28 free fermions in a floor plan of eight rectangles

· A B ·
· C D E
F G H ·

The lettered columns are 2, 3, 2 and 3 wide, and the rows, from the top, 3, 1 and 1 high. Spinless fermions fill the lowest 28 levels λₙ of the continuum −∇² in their union, which has hard walls. Bound each level and the total energy. How evenly do they spread?

Bounds are rounded outwards (lower ones down, upper ones up). Gaps and percentages come from the printed bounds.

With area 30, the Li–Yau bound on the sum is 2π×28²/30 ≥ 164.2. Cutting the region into rectangles, and freeing each side that isn't entirely wall, lowers every level. A rectangle's levels are π² times the sum of (half-waves/length)² along x and y:

piece | size | hard on | levels/π²
AB | 5×3 | left, right, top | (1/5)² + (1/6)² = 61/900; (2/5)² + (1/6)² = 169/900; (1/5)² + (1/2)² = 29/100; (3/5)² + (1/6)² = 349/900; (2/5)² + (1/2)² = 41/100; (3/5)² + (1/2)² = 61/100; (4/5)² + (1/6)² = 601/900; (1/5)² + (5/6)² = 661/900; (2/5)² + (5/6)² = 769/900; (4/5)² + (1/2)² = 89/100; 1 + (1/6)² = 37/36; (3/5)² + (5/6)² = 949/900; 1 + (1/2)² = 5/4; (4/5)² + (5/6)² = 1201/900; too high: (1/5)² + (7/6)² = 1261/900
CDGH | 5×2 | bottom | 0 + (1/4)² = 1/16; (1/5)² + (1/4)² = 41/400; (2/5)² + (1/4)² = 89/400; (3/5)² + (1/4)² = 169/400; 0 + (3/4)² = 9/16; (1/5)² + (3/4)² = 241/400; (4/5)² + (1/4)² = 281/400; (2/5)² + (3/4)² = 289/400; (3/5)² + (3/4)² = 369/400; 1 + (1/4)² = 17/16; (4/5)² + (3/4)² = 481/400; too high: (6/5)² + (1/4)² = 601/400
E | 3×1 | right, bottom, top | (1/6)² + 1 = 37/36; (1/2)² + 1 = 5/4; too high: (5/6)² + 1 = 61/36
F | 2×1 | left, bottom, top | (1/4)² + 1 = 17/16; too high: (3/4)² + 1 = 25/16

Hard partitions raise every level:

piece | size | levels/π²
ABCDGH | 5×5 | (1/5)² + (1/5)² = 2/25; (1/5)² + (2/5)² = 1/5; (2/5)² + (1/5)² = 1/5; (2/5)² + (2/5)² = 8/25; (1/5)² + (3/5)² = 2/5; (3/5)² + (1/5)² = 2/5; (2/5)² + (3/5)² = 13/25; (3/5)² + (2/5)² = 13/25; (1/5)² + (4/5)² = 17/25; (4/5)² + (1/5)² = 17/25; (3/5)² + (3/5)² = 18/25; (2/5)² + (4/5)² = 4/5; (4/5)² + (2/5)² = 4/5; (3/5)² + (4/5)² = 1; (4/5)² + (3/5)² = 1; (1/5)² + 1 = 26/25; 1 + (1/5)² = 26/25; (2/5)² + 1 = 29/25; 1 + (2/5)² = 29/25; (4/5)² + (4/5)² = 32/25; (3/5)² + 1 = 34/25; 1 + (3/5)² = 34/25; (1/5)² + (6/5)² = 37/25; (6/5)² + (1/5)² = 37/25; (2/5)² + (6/5)² = 8/5; (6/5)² + (2/5)² = 8/5; too high: (4/5)² + 1 = 41/25
E | 3×1 | (1/3)² + 1 = 10/9; (2/3)² + 1 = 13/9; too high: 1 + 1 = 2
F | 2×1 | (1/2)² + 1 = 5/4; too high: 1 + 1 = 2

Crouzeix–Raviart levels μₙ on triangles of diameter at most h give 1/λₙ ≤ 1/μₙ + (0.1893h)² (Liu). This proves λ₃₂ ≥ 16.5, which lets the Lehmann–Goerisch method turn 31 piecewise polynomial Ritz functions into lower bounds. Level by level, there are four lower bounds and two upper ones:

n | ≥ cut | ≥ enclosing 10×5 box | ≥ Liu | ≥ Lehmann | ≤ Ritz | ≤ partitioned
1 | 0.61 | 0.49 | 0.78 | 0.78166 | 0.78167 | 0.79
2 | 0.66 | 0.78 | 1.92 | 1.93335 | 1.93336 | 1.98
3 | 1.01 | 1.28 | 1.96 | 1.96640 | 1.96641 | 1.98
4 | 1.85 | 1.67 | 3.08 | 3.10062 | 3.10063 | 3.16
5 | 2.19 | 1.97 | 3.83 | 3.85311 | 3.85313 | 3.95
6 | 2.86 | 1.97 | 3.92 | 3.94237 | 3.94238 | 3.95
7 | 3.82 | 2.46 | 4.95 | 4.99063 | 4.99065 | 5.14
8 | 4.04 | 2.86 | 5.06 | 5.09137 | 5.09139 | 5.14
9 | 4.16 | 3.15 | 6.41 | 6.47941 | 6.47944 | 6.72
10 | 5.55 | 3.65 | 6.65 | 6.70363 | 6.70365 | 6.72
11 | 5.94 | 3.94 | 6.94 | 6.99582 | 6.99584 | 7.11
12 | 6.02 | 3.94 | 7.53 | 7.60417 | 7.60421 | 7.90
13 | 6.59 | 4.04 | 7.76 | 7.82317 | 7.82319 | 7.90
14 | 6.93 | 4.44 | 9.32 | 9.43093 | 9.43100 | 9.87
15 | 7.13 | 5.13 | 9.43 | 9.55966 | 9.55975 | 9.87
16 | 7.24 | 5.13 | 9.75 | 9.84757 | 9.84761 | 10.27
17 | 8.43 | 5.23 | 10.13 | 10.25007 | 10.25010 | 10.27
18 | 8.78 | 6.02 | 10.52 | 10.64853 | 10.64857 | 10.97
19 | 9.10 | 6.41 | 10.80 | 10.93298 | 10.93303 | 11.45
20 | 10.14 | 6.41 | 11.28 | 11.41926 | 11.41933 | 11.45
21 | 10.14 | 6.71 | 11.38 | 11.51699 | 11.51705 | 12.34
22 | 10.40 | 6.71 | 12.30 | 12.44963 | 12.44983 | 12.64
23 | 10.48 | 7.10 | 12.61 | 12.78677 | 12.78694 | 13.43
24 | 10.48 | 7.20 | 13.02 | 13.19867 | 13.19903 | 13.43
25 | 11.86 | 7.89 | 13.35 | 13.53064 | 13.53093 | 14.26
26 | 12.33 | 7.89 | 14.18 | 14.39722 | 14.39778 | 14.61
27 | 12.33 | 8.38 | 14.36 | 14.59751 | 14.59800 | 14.61
28 | 13.17 | 8.38 | 14.81 | 15.03698 | 15.03817 | 15.80

Below, bracketing sums the cut and partitioned columns, and the finer Liu row and the last row sum theirs. The other rows are separate runs. Rows with a polynomial degree use Lehmann–Goerisch and Ritz, on meshes that are plain or graded towards the re-entrant corners. Liu's totals are compared with the last upper bound.

method | size | total ≥ | total ≤ | gap/upper | time
bracketing | 4 and 3 pieces | 194 | 248 | 22% | –
Liu, h = 0.56 | 732 edges | 205.4 | – | 15% | 0.1 s
Liu, h = 0.14 | 12144 edges | 238.0 | – | 1.2% | 3.4 s
degree 2 | 221 functions | no bound, as Ritz value 31 is 17.94 | 252.6 | – | 20 ms
degree 3 | 523 functions | 233.7 | 241.7 | 3.3% | 80 ms
degree 3, graded | 883 functions | 236.2 | 241.4 | 2.2% | 0.1 s
degree 5, graded | 3551 functions | 240.8691 | 240.8731 | 0.0017% | 0.6 s

A uniform gas would have 0.933 particles per unit area. The trial determinant has these densities, uncertified and rounded one by one:

   · 1.02 0.96    ·
   · 1.10 1.16 0.66
0.62 0.92 0.76    ·